A one-dimensional cluster A₂B₂C with contact forces

The real line holds two bosons A of mass 4, two bosons B of mass 2 and one particle C of mass 1. H = Σpᵢ²/2mᵢ + Σgᵢⱼδ(xᵢ − xⱼ) over ten pairs (ħ = 1), where g(AA) = −1, g(AB) = 0, g(AC) = −1, g(BB) = 1 and g(BC) = −3. Is A₂B₂C stable, and where is the bottom E of its spectrum?

Decimal bounds, including those on the margin of stability, are rounded outwards (lower ones down, upper ones up). Percentages come from the printed bounds.

A pair of reduced mass μ has the cusp exp(−κ|x|), with κ = −μg: κ(AA) = 1 × 2 = 2, κ(AB) = 0 × 4/3 = 0, κ(AC) = 1 × 4/5 = 4/5, κ(BB) = −1 × 1 = −1 and κ(BC) = 3 × 2/3 = 2. So A₂ is bound at −½ × 2 × 1 = −1, AC is bound at −½ × 4/5 × 1 = −2/5 and BC is bound at −½ × 2 × 3 = −3.

Hall–Post: the internal kinetic energy is the sum of the pairs' relative ones with weights (mᵢ + mⱼ)/13, and each weight divides that pair's energy. Dropping the BB repulsion leaves E ≥ −1/(8/13) − 2 × (2/5)/(5/13) − 2 × 3/(3/13) = −5941/200 = −29.7050.

Barta: E is at least the least Hψ/ψ of any positive ψ. The product ψ of the ten cusps cancels every δ, and decays in each gap at the rate a = Σκ of the pairs spanning it. With vᵢ = −∂ᵢ ln ψ/mᵢ, the 16 orderings up to reflection have
ordering | a | v | Hψ/ψ = −Σ½mv² | probability, rounded to sum to 1
AABBC | 14/5, 8/5, 13/5, 28/5 | −7/10, 3/10, −1/2, −3/2, 28/5 | −967/50 | 0.0356
AABCB | 14/5, 8/5, 13/5, 1 | −7/10, 3/10, −1/2, 8/5, 1/2 | −147/50 | 0.1994
AACBB | 14/5, 8/5, 4, 1 | −7/10, 3/10, −12/5, 3/2, 1/2 | −327/50 | 0.1296
ABABC | 14/5, 19/5, 13/5, 28/5 | −7/10, −1/2, 3/10, −3/2, 28/5 | −967/50 | 0.0150
ABACB | 14/5, 19/5, 13/5, 1 | −7/10, −1/2, 3/10, 8/5, 1/2 | −147/50 | 0.0840
ABBAC | 14/5, 19/5, 34/5, 28/5 | −7/10, −1/2, −3/2, 3/10, 28/5 | −967/50 | 0.0057
ABBCA | 14/5, 19/5, 34/5, 14/5 | −7/10, −1/2, −3/2, 4, 7/10 | −623/50 | 0.0115
ABCAB | 14/5, 19/5, 19/5, 1 | −7/10, −1/2, 0, 7/10, 1/2 | −123/50 | 0.0575
ABCBA | 14/5, 19/5, 19/5, 14/5 | −7/10, −1/2, 0, 1/2, 7/10 | −123/50 | 0.0103
ACABB | 14/5, 34/5, 4, 1 | −7/10, −4, 7/10, 3/2, 1/2 | −623/50 | 0.0305
ACBAB | 14/5, 34/5, 19/5, 1 | −7/10, −4, 3/2, 7/10, 1/2 | −623/50 | 0.0321
BAABC | 1, 19/5, 13/5, 28/5 | −1/2, −7/10, 3/10, −3/2, 28/5 | −967/50 | 0.0420
BAACB | 1, 19/5, 13/5, 1 | −1/2, −7/10, 3/10, 8/5, 1/2 | −147/50 | 0.2351
BABAC | 1, 19/5, 34/5, 28/5 | −1/2, −7/10, −3/2, 3/10, 28/5 | −967/50 | 0.0161
BACAB | 1, 19/5, 19/5, 1 | −1/2, −7/10, 0, 7/10, 1/2 | −123/50 | 0.0804
BBAAC | 1, 4, 34/5, 28/5 | −1/2, −3/2, −7/10, 3/10, 28/5 | −967/50 | 0.0152
The least value, in AABBC, ABABC, ABBAC, BAABC, BABAC and BBAAC, proves E ≥ −967/50 = −19.3400. The probabilities go as 1/Πa, halved for ABCBA and BACAB with no separate mirror image, and averaging with their unrounded values gives E ≤ −37/6 ≤ −6.1666.

The v need not be a gradient. Squaring ∂ᵢ + mᵢvᵢ proves E ≥ −max Σ½mv² whenever the separation speeds of two neighbours, before and after their exchange, add up to at least −2g: 2 for AA, 0 for AB, 2 for AC, −2 for BB and 6 for BC. The optimum rounds to this, with v reversed and negated in mirror images.
ordering | v | Σ½mv²
AABBC | −0.67, 0.33, −0.11, −1.11, 3.74 | 9.3536
AABCB | −0.95, 0.05, −1.15, 1.21, 2.36 | 9.43415
AACBB | −1.11, −0.11, −1.53, 2.11, 1.11 | 9.34305
ABABC | −0.44, −0.32, 0.12, −1.02, 3.96 | 9.3996
ABACB | −0.91, −1.18, 0.02, 1.31, 2.33 | 9.33635
ABBAC | −0.32, −0.16, −1.16, −0.02, 3.96 | 9.4176
ABBCA | −0.54, −0.59, −1.59, 2.9, 0.92 | 9.3572
ABCAB | −1.11, −1.56, 0.35, 1.06, 1.47 | 9.36715
ABCBA | −1.1, −1.51, 0, 1.51, 1.1 | 9.4002
ACABB | −1.11, −2.58, 0.84, 1.42, 0.42 | 9.3964
ACBAB | −1.05, −2.8, 1.29, 0.71, 0.76 | 9.3749
BAABC | −0.54, −0.66, 0.34, −0.75, 3.85 | 9.36775
BAACB | −1.19, −0.92, 0.08, 1, 2.4 | 9.3817
BABAC | −0.38, −0.54, −0.89, 0.2, 3.95 | 9.40095
BACAB | −1.53, −1.08, 0, 1.08, 1.53 | 9.3474
BBAAC | −0.05, −1.05, −0.7, 0.3, 3.77 | 9.37145
In AABBC, for instance, AA has 2 × 1 = 2, AB has −0.44 + 0.44 = 0 with ABABC, BB has 2 × (−1) = −2 and BC has 4.85 + 1.15 = 6 with AABCB. Hence E ≥ −9.43415.

For an upper bound, let the rate in a gap depend freely on the two groups that it separates: a = 3.5 for A–AB₂C, 2.6 for B–A₂BC, 4.4 for C–A₂B₂, 3 for A₂–B₂C, 5.2 for AB–ABC, 6.7 for AC–AB₂, 5.1 for B₂–A₂C and 3.8 for BC–A₂B.
ordering | probability, rounded to sum to 1 | v | Σ½mv² | contacts Σga
AABBC | 0.0847 | −0.875, 0.125, −0.4, −0.3, 4.4 | 11.49 | −3.5 + 3.8 − 13.2 = −12.9
AABCB | 0.1434 | −0.875, 0.125, −0.4, 1.2, 1.3 | 4.133 | −3.5 − 11.4 − 7.8 = −22.7
AACBB | 0.1068 | −0.875, 0.125, −2.1, 1.25, 1.3 | 7.020 | −3.5 − 3 − 15.3 + 2.6 = −19.2
ABABC | 0.0489 | −0.875, −0.85, 0.35, −0.3, 4.4 | 12.27 | −13.2
ABACB | 0.0827 | −0.875, −0.85, 0.35, 1.2, 1.3 | 4.909 | −3.8 − 7.8 = −11.6
ABBAC | 0.0277 | −0.875, −0.85, −0.75, 0.575, 4.4 | 13.16 | 5.2 − 4.4 = 0.8
ABBCA | 0.0349 | −0.875, −0.85, −0.75, 3.2, 0.875 | 9.468 | 5.2 − 20.1 − 3.5 = −18.4
ABCAB | 0.0604 | −0.875, −0.85, 0, 0.65, 1.3 | 4.789 | −15.6 − 5.2 = −20.8
ABCBA | 0.0225 | −0.875, −0.85, 0, 0.85, 0.875 | 4.508 | −15.6 − 15.6 = −31.2
ACABB | 0.0478 | −0.875, −3.2, 0.4, 1.25, 1.3 | 10.22 | −3.5 − 6.7 + 2.6 = −7.6
ACBAB | 0.0469 | −0.875, −3.2, 0.75, 0.65, 1.3 | 9.749 | −3.5 − 20.1 = −23.6
BAABC | 0.0658 | −1.3, −0.65, 0.35, −0.3, 4.4 | 12.55 | −5.2 − 13.2 = −18.4
BAACB | 0.1114 | −1.3, −0.65, 0.35, 1.2, 1.3 | 5.190 | −5.2 − 3.8 − 7.8 = −16.8
BABAC | 0.0373 | −1.3, −0.65, −0.75, 0.575, 4.4 | 13.44 | −4.4
BACAB | 0.0407 | −1.3, −0.65, 0, 0.65, 1.3 | 5.070 | −5.2 − 5.2 = −10.4
BBAAC | 0.0381 | −1.3, −1.25, −0.4, 0.575, 4.4 | 13.91 | 2.6 − 6.7 − 4.4 = −8.5
The unrounded entries give E ≤ −8.0490, and sums of 3, 8 and 24 such functions, with identical particles told apart and then symmetrized, give −8.2613, −8.3548 and −8.3979 (3.0 s).

Against E ≤ −8.3979, relative gaps are 254% for Hall–Post, 130% for Barta and 12% for the unrounded v, whose bound is −9.3768 (40 ms). Dropping the BB repulsion lowers that to −10.291. Uncertified, the optimum's multipliers (and the trial state) give probability 0.093 (0.125) to AABCB, 0.085 (0.106) to BAACB and 0.085 (0.101) to AACBB, the trial state's three likeliest orderings, while ⟨δ⟩ is 2.30 (2.37) for AA, 1.01 (1.26) for AB, 1.84 (1.60) for AC, 0.59 (1.00) for BB and 2.23 (2.04) for BC.

The same bound on the fragments gives thresholds of at least −7.1250 for A₂ + B₂C, at least −6.9614 for A + AB₂C, at least −6.0264 for B + A₂BC, at least −4.0001 for BC + A₂B, at least −3.7179 for AB + ABC, at least −2.3385 for B₂ + A₂C, at least −1.0001 for C + A₂B₂ and −2/5 for AC + AB₂. So A₂B₂C is stable, by at least 1.2729, or about 15% of |E|.